Local energies for the three-state quantum Potts model on a star with three arms

The bonds ⟨ij⟩ are 1–2, 1–3, 1–4. Each site has one of three colours. A bond with equal colours has energy J, and each change of one site's colour has amplitude −h. Enclose the lowest eigenvalue E₀ for
  (a) J = 4; h = 1
  (b) J = 6; h = 1

Bounds are rounded outwards (lower ones down, upper ones up). Percentages come from the rounded numbers as printed.

(a) No off-diagonal element is positive, so by Perron–Frobenius some ground state is nonnegative and has every symmetry. Up to the site permutations (2 3 4) and (2 3), and renaming the colours, the amplitudes (with their weights) are ψ₁ on AAAA (3), ψ₂ on AAAB (18), ψ₃ on AABB (18), ψ₄ on AABC (18), ψ₅ on ABBB (6), ψ₆ on ABBC (18). The weight w counts the configurations that share an amplitude. H is symmetric for the squared norm Σ wψ², and ⟨H⟩ = Σ wψ(Hψ)/Σ wψ². On the amplitudes, H acts as
  (Hψ)₁ = 12ψ₁ − 6ψ₂ − 2ψ₅
  (Hψ)₂ = −ψ₁ + 7ψ₂ − 3ψ₃ − 2ψ₄ − ψ₆
  (Hψ)₃ = −3ψ₂ + 4ψ₃ − 2ψ₄ − ψ₅ − 2ψ₆
  (Hψ)₄ = −2ψ₂ − 2ψ₃ + 2ψ₄ − 2ψ₆
  (Hψ)₅ = −ψ₁ − 3ψ₃ − ψ₅ − 3ψ₆
  (Hψ)₆ = −ψ₂ − 2ψ₃ − 2ψ₄ − ψ₅ − 2ψ₆
The row sums are 4, 0, −4, −4, −8, −8, so E₀ ≥ −8 (Gershgorin).

For any positive ψ, the lowest level is a weighted average of the entry-by-entry ratios Hψ/ψ, as the overlap of ψ with that nonnegative ground state shows. So the least ratio is a lower bound (Barta), while ⟨H⟩ is an upper bound. ψ = (2, 2, 3, 3, 6, 5) gives Hψ = (0, −8, −16, −14, −32, −30), with ratios of about 0, −4, −5.33, −4.67, −5.33, −6. The least gives E₀ ≥ −6, and ⟨H⟩ = (−288 − 864 − 756 − 1152 − 2700)/(12 + 72 + 162 + 162 + 216 + 450) = −960/179 ≤ −5.3631.

ψ = (5, 6, 10, 9, 20, 18) gives Hψ = (−16, −29, −52, −50, −109, −100), with ratios of about −3.2, −4.83, −5.2, −5.56, −5.45, −5.56. The least gives E₀ ≥ −50/9 ≥ −5.5556, and ⟨H⟩ = (−240 − 3132 − 9360 − 8100 − 13080 − 32400)/(75 + 648 + 1800 + 1458 + 2400 + 5832) = −7368/1357 ≤ −5.4296.

ψ = (19, 25, 43, 40, 88, 81) gives Hψ = (−98, −134, −233, −218, −479, −441), with ratios of about −5.16, −5.36, −5.42, −5.45, −5.44, −5.44. The least gives E₀ ≥ −5.45, and ⟨H⟩ = (−5586 − 60300 − 180342 − 156960 − 252912 − 642978)/(1083 + 11250 + 33282 + 28800 + 46464 + 118098) ≤ −5.4359.

Hence −5.45 ≤ E₀ ≤ −5.4359, a gap of 0.26% of the trial energy's depth below the best unsymmetrized configuration (at 0). Numerically (uncertified) E₀ ≈ −5.4361, so the lower bound has 99% of the slack.

(b) Now
  (Hψ)₁ = 18ψ₁ − 6ψ₂ − 2ψ₅
  (Hψ)₂ = −ψ₁ + 11ψ₂ − 3ψ₃ − 2ψ₄ − ψ₆
  (Hψ)₃ = −3ψ₂ + 6ψ₃ − 2ψ₄ − ψ₅ − 2ψ₆
  (Hψ)₄ = −2ψ₂ − 2ψ₃ + 4ψ₄ − 2ψ₆
  (Hψ)₅ = −ψ₁ − 3ψ₃ − ψ₅ − 3ψ₆
  (Hψ)₆ = −ψ₂ − 2ψ₃ − 2ψ₄ − ψ₅ − 2ψ₆
The row sums are 10, 4, −2, −2, −8, −8, so E₀ ≥ −8.

ψ = (1, 1, 2, 2, 5, 5) gives Hψ = (2, −5, −10, −8, −27, −24), with ratios 2, −5, −5, −4, −5.4, −4.8. The least gives E₀ ≥ −27/5 = −5.4, and ⟨H⟩ = (6 − 90 − 360 − 288 − 810 − 2160)/(3 + 18 + 72 + 72 + 150 + 450) = −1234/255 ≤ −4.8392.

ψ = (3, 4, 7, 6, 18, 16) gives Hψ = (−6, −8, −32, −30, −90, −80), with ratios of about −2, −2, −4.57, −5, −5, −5. The least gives E₀ ≥ −5, and ⟨H⟩ = (−54 − 576 − 4032 − 3240 − 9720 − 23040)/(27 + 288 + 882 + 648 + 1944 + 4608) = −1506/311 ≤ −4.8424.

ψ = (10, 13, 27, 24, 75, 66) gives Hψ = (−48, −62, −132, −116, −364, −322), with ratios of about −4.8, −4.77, −4.89, −4.83, −4.85, −4.88. The least gives E₀ ≥ −44/9 ≥ −4.8889, and ⟨H⟩ = (−1440 − 14508 − 64152 − 50112 − 163800 − 382536)/(300 + 3042 + 13122 + 10368 + 33750 + 78408) ≤ −4.8676.

Hence −4.8889 ≤ E₀ ≤ −4.8676, a gap of 0.44% of the trial energy's depth below the best unsymmetrized configuration (at 0). Numerically E₀ ≈ −4.86765, so the lower bound has over 99% of the slack.